Barta bounds for the 4fφ level of ON¹⁴⁺ at R = 0.5

An electron in ℝ³ has H = −½Δ − 8/r_A − 7/r_B in atomic units, with A and B fixed 0.5 apart. With ξ = (r_A+r_B)/0.5 and η = (r_B−r_A)/0.5, 4fφ is ρ³e^(3iφ)f(ξ)g(η), in cylindrical ρ and φ, where f has no node and g has no node. We enclose its energy E without any integral.

Bounds are rounded outwards (lower ones down, upper ones up). Gaps come from the printed bounds.

The atomic ψ = ρ³e^(3iφ)exp(−2r_A) has Hψ/ψ = −2 − 7/r_B, which has no floor. With both cusps, ρ³e^(3iφ)exp(−2r_A − (7/4)r_B) has Hψ/ψ = −113/32 − (7/2)cos θ, where AB subtends θ at the electron, so −225/32 ≤ E ≤ −1/32.

For E = −8p², 2r_Ar_B(H−E) acts on fg as the sum of
X = −(ξ²−1)∂² − 8ξ∂ + p²(ξ²−1) − 7.5ξ and Y = −(1−η²)∂² + 8η∂ + p²(1−η²) − 0.5η.
X's lowest eigenvalue α and Y's lowest β grow with p and cancel at 4fφ, so α + β ≥ 0 at some p proves E ≥ −8p². By Barta's inequality they lie within the ranges of Xf/f and Yg/g for positive trial functions.

From below, take p = 0.917, t = (ξ−1)/(ξ+1) in [0,1), and f = (ξ+1)^(0.09) e^(−0.917ξ)h(t). Then Xf/f has the term (1.834×4.09 − 7.5)ξ ≥ 0.00106, and the rest is −0.5251 − 0.2781t − [t(1−t)²h″ + (4 − 5.488t − 2.18t²)h′]/h. Put h = exp(∫v dt) with v = 0.03. That makes the rest
−0.6451 − 0.1144t + 0.0672t² − 0.0009t³,
whose turning and end values are −0.6451 at t = 0, −0.6943 at 0.87 and −0.6931 at 1. Adding the ξ term's 0.00106, α ≥ −0.694.
Put g = exp(∫v dη) with v = 0.06 + 0.09η. Then Yg/g = 0.8409 − 0.5η − 0.8409η² − (1−η²)(0.0936 + 0.0108η + 0.0081η²) + 8η(0.06 + 0.09η)
= 0.7473 − 0.0308η − 0.0354η² + 0.0108η³ + 0.0081η⁴,
whose turning and end values are 0.7400 at η = −1, 0.7535 at −0.39 and 0.7000 at 1. So β ≥ 0.700, α + β ≥ 0.006, and E ≥ −8(0.917)² ≥ −6.728. Here and below, coefficients are shown rounded, but each step and value uses the exact ones.

From above, take p = 0.913, and f = (ξ+1)^(0.1) e^(−0.913ξ)h(t). Then Xf/f has the term (1.826×4.1 − 7.5)ξ ≤ −0.0134, and the rest is −0.5826 − 0.31t − [t(1−t)²h″ + (4 − 5.452t − 2.2t²)h′]/h. Put h = exp(∫v dt) with v = 0.04. That makes the rest
−0.7426 − 0.0935t + 0.0912t² − 0.0016t³,
whose turning and end values are −0.7426 at t = 0, −0.7668 at 0.52 and −0.7465 at 1. Adding the ξ term's −0.0134, α ≤ −0.756.
Put g = exp(∫v dη) with v = 0.06 + 0.09η. Then Yg/g = 0.8336 − 0.5η − 0.8336η² − (1−η²)(0.0936 + 0.0108η + 0.0081η²) + 8η(0.06 + 0.09η)
= 0.7400 − 0.0308η − 0.0281η² + 0.0108η³ + 0.0081η⁴,
whose turning and end values are 0.7400 at η = −1, 0.7475 at −0.48 and 0.7000 at 1. So β ≤ 0.748, α + β ≤ −0.008, and E ≤ −8(0.913)² ≤ −6.668.

At p = 0.917, α's floor −0.694 becomes −0.81 without the coefficient 0.03. At p = 0.917, β's floor 0.700 becomes 0.22 without the coefficient 0.06 and −0.02 without the coefficient 0.09. Without (ξ+1)^(0.09), Xf/f would fall like −0.164ξ and give no bound.

Tuning p and the polynomials in the two exponents, of the listed degrees in t and η, gives these bounds on E. It starts from a fit to the finite-difference results below. The slack is how far the floors lie under α and β at the true p.
degrees | lower | upper | gap/(−E) | slack under α, β | time
0, 0 | −7.34 | −6.52 | 12% | 0.1, 1 | 6 ms
0, 1 | −7.04 | −6.56 | 7.2% | 0.1, 0.7 | 40 ms
1, 2 | −6.7038 | −6.6939 | 0.15% | 0.001, 0.0006 | 60 ms
1, 3 | −6.7036 | −6.6944 | 0.14% | 0.001, 0.0002 | 60 ms
2, 4 | −6.703071 | −6.703000 | 0.0011% | 7×10⁻⁵, 6×10⁻⁶ | 0.1 s
3, 6 | −6.7030397 | −6.7030382 | 2.2×10⁻⁵% | <10⁻⁶, <10⁻⁶ | 0.1 s

Finite differences, uncertified, give E ≈ −6.70304 and α = −β ≈ −0.7405. At degree 2, the best Yg/g touches its floor at −0.83 (weight 0.14) and 0.15 (weight 0.86), the weights being the Lagrange multipliers of the search for the highest floor. As a distribution these have ⟨η⟩ = 0.01 and ⟨η²⟩ = 0.12, against the true 0.01 and 0.11.